Symmetry sectors of spinless fermions on the complete bipartite graph of 2 + 3 sites

The bonds ⟨ij⟩ are 1–3, 1–4, 1–5, 2–3, 2–4, 2–5. N fermions have H = Σ [V nᵢnⱼ − t(cᵢ†cⱼ + cⱼ†cᵢ)]. Enclose the lowest eigenvalue E₀, and find its symmetry, for
  (a) N = 2; t = 1; V = 1
  (b) N = 2; t = 1; V = −2
  (c) N = 2; t = 1; V = 2
  (d) N = 2; t = 2; V = 3

The distance from E₀ to the levels of any other sector is rounded down.

(a) Label each site by its occupation, and order the creation operators by site. A symmetry relabels them, and reordering gives a sign. Split the 10 states by their signs under the site swap (1 2)(3 4) and the site swap (1 2). In a sector, the amplitudes of a few configurations fix the rest, and each row below gives Hψ at one of them.

Sector (+ +), on 10100, 10001, 00101: [[1, 0, 1], [0, 1, −2], [2, −2, 0]]. Its characteristic polynomial is x³ − 2x² − 5x + 6 = (x − 3)(x − 1)(x + 2). The lowest root is −2.

Sector (+ −), on 10100: one level, 1.

Sector (− +), on 10100, 00110, 00101: [[1, 1, 1], [4, 0, 0], [2, 0, 0]]. Its polynomial is x³ − x² − 6x = x(x − 3)(x + 2). The lowest root is −2.

Sector (− −), on 11000, 10100, 10001: [[0, −4, −2], [−1, 1, 0], [−1, 0, 1]]. Its polynomial is that of (+ +).

So E₀ = −2, in sectors (+ +), (− +) and (− −). Every level of the other sector is at least 3.00 higher.

(b) Split the 10 states by their signs under the site swap (1 2)(3 4) and the site swap (1 2).

Sector (+ +), on 10100, 10001, 00101: [[−2, 0, 1], [0, −2, −2], [2, −2, 0]]. Its polynomial is x³ + 4x² − 2x − 12 = (x + 2)(x² + 2x − 6). The lowest root is −1 − √7 ≈ −3.6458.

Sector (+ −), on 10100: one level, −2.

Sector (− +), on 10100, 00110, 00101: [[−2, 1, 1], [4, 0, 0], [2, 0, 0]]. Its polynomial is x³ + 2x² − 6x = x(x² + 2x − 6). The lowest root is −1 − √7 ≈ −3.6458.

Sector (− −), on 11000, 10100, 10001: [[0, −4, −2], [−1, −2, 0], [−1, 0, −2]]. Its polynomial is that of (+ +).

So E₀ = −1 − √7 ≈ −3.6458, in sectors (+ +), (− +) and (− −). Every level of the other sector is at least 1.64 higher.

(c) Split the 10 states by their signs under the site swap (1 2)(3 4) and the site swap (1 2).

Sector (+ +), on 10100, 10001, 00101: [[2, 0, 1], [0, 2, −2], [2, −2, 0]]. Its polynomial is x³ − 4x² − 2x + 12 = (x − 2)(x² − 2x − 6). The lowest root is 1 − √7 ≈ −1.6458.

Sector (+ −), on 10100: one level, 2.

Sector (− +), on 10100, 00110, 00101: [[2, 1, 1], [4, 0, 0], [2, 0, 0]]. Its polynomial is x³ − 2x² − 6x = x(x² − 2x − 6). The lowest root is 1 − √7 ≈ −1.6458.

Sector (− −), on 11000, 10100, 10001: [[0, −4, −2], [−1, 2, 0], [−1, 0, 2]]. Its polynomial is that of (+ +).

So E₀ = 1 − √7 ≈ −1.6458, in sectors (+ +), (− +) and (− −). Every level of the other sector is at least 3.64 higher.

(d) Split the 10 states by their signs under the site swap (1 2)(3 4) and the site swap (1 2).

Sector (+ +), on 10100, 10001, 00101: [[3, 0, 2], [0, 3, −4], [4, −4, 0]]. Its polynomial is x³ − 6x² − 15x + 72 = (x − 3)(x² − 3x − 24). The lowest root is 3/2 − √105/2 ≈ −3.6235.

Sector (+ −), on 10100: one level, 3.

Sector (− +), on 10100, 00110, 00101: [[3, 2, 2], [8, 0, 0], [4, 0, 0]]. Its polynomial is x³ − 3x² − 24x = x(x² − 3x − 24). The lowest root is 3/2 − √105/2 ≈ −3.6235.

Sector (− −), on 11000, 10100, 10001: [[0, −8, −4], [−2, 3, 0], [−2, 0, 3]]. Its polynomial is that of (+ +).

So E₀ = 3/2 − √105/2 ≈ −3.6235, in sectors (+ +), (− +) and (− −). Every level of the other sector is at least 6.62 higher.